Levels of a Martin-type power law for charmonium, bounded by its classical partition function

In the continuum in three dimensions, H = −0.625∇² + V(r), in GeV and GeV⁻¹, for two quarks of mass 1.6, with V(r) = 7r^(1/10) − 8. Bound the lowest level E for ℓ = 0, 1, 2, 3, 6, 7 and 10, from integrals of the Boltzmann factor e^(−tV). Errors, in brackets, are relative to the kinetic energy.

Bounds are rounded outwards (lower ones down, upper ones up). Errors come from the printed numbers, unless stated otherwise.

Dividing out r^ℓ makes each of these levels a ground state in D = 3 + 2ℓ dimensions. There the classical partition function is Z = cJ/(0.625t)^(D/2), with J = ∫r^(D−1) e^(−tV) dr and c = 2^(1−D)/Γ(D/2). Golden–Thompson gives e^(−tE) ≤ Z for every t (Symanzik's bound). One can instead bound the kinetic energy by the density's entropy (log-Sobolev), and then use Gibbs' variational principle. That raises the bound to E ≥ (D ln(e/2) − ln Z)/t, which is exact for an oscillator. For comparison, Hardy's inequality gives E ≥ min[V + 0.15625(D − 2)²/r²]. From above, ψ = e^(−tV/2) has the energy ⟨V⟩ + 0.15625t²⟨V′²⟩, where V′ = 0.7/r^(9/10). Integrals are enclosed in interval arithmetic, and errors are measured from the middle of a validated node count's interval.

For ℓ = 0, D = 3, c = 1/(2√π) and −0.2900 < E < −0.2899, with a kinetic energy near 0.367.
- Hardy's inequality gives the minimum of V + 0.15625/r², at r ≈ 0.68, so E ≥ −0.927 (174%).
- Symanzik, at t = 4.3: J ≈ 338.3 and ln Z ≈ 3.076, so E ≥ −0.716 (116%).
- Log-Sobolev, at t = 4.2: J ≈ 307.90, so tE is at least about 0.9206 − 3.0166, and E ≥ −0.500 (57%). Numerically, Gibbs' step causes 93% of the unrounded error.
- The trial state, at t = 2.8: ⟨V⟩ ≈ 2.714 and ⟨V′²⟩ ≈ 0.40311, so E ≤ 3.21 (954%).

The log-Sobolev bound in the other sectors:
ℓ | c | t | J | ln Z | lower
1 | 1/(12√π) | 6.5 | 2929.9 | 1.4210 | 0.017 (36%)
2 | 1/(120√π) | 8.8 | 34434 | −0.8797 | 0.344 (26%)
3 | 1/(1680√π) | 11 | 448170 | −3.6615 | 0.583 (21%)
6 | 1/(17297280√π) | 17 | 2.0550×10⁹ | −13.5190 | 1.065 (13%)
7 | 1/(518918400√π) | 19 | 3.8754×10¹⁰ | −17.2918 | 1.184 (12%)
10 | 1/(28158588057600√π) | 25 | 3.0775×10¹⁴ | −29.7930 | 1.474 (8.5%)

The other two lower bounds, the trial state's upper bound, and the true level with its uncertified kinetic energy:
ℓ | Hardy | Symanzik | trial state | E between | ⟨T⟩
1 | −0.147 (78%) | −0.214 (95%) | 1.95 (462%) | 0.1559 and 0.1560 | 0.388
2 | 0.244 (51%) | 0.103 (86%) | 1.68 (306%) | 0.4481 and 0.4482 | 0.402
3 | 0.513 (37%) | 0.332 (81%) | 1.613 (229%) | 0.6678 and 0.6679 | 0.413
6 | 1.030 (21%) | 0.806 (73%) | 1.711 (136%) | 1.1218 and 1.1219 | 0.434
7 | 1.154 (18%) | 0.922 (71%) | 1.737 (114%) | 1.2350 and 1.2351 | 0.440
10 | 1.452 (13%) | 1.202 (69%) | 1.888 (83%) | 1.5126 and 1.5127 | 0.453

Hardy beats Symanzik for ℓ = 1, 2, 3, 6, 7 and 10, but never beats log-Sobolev here.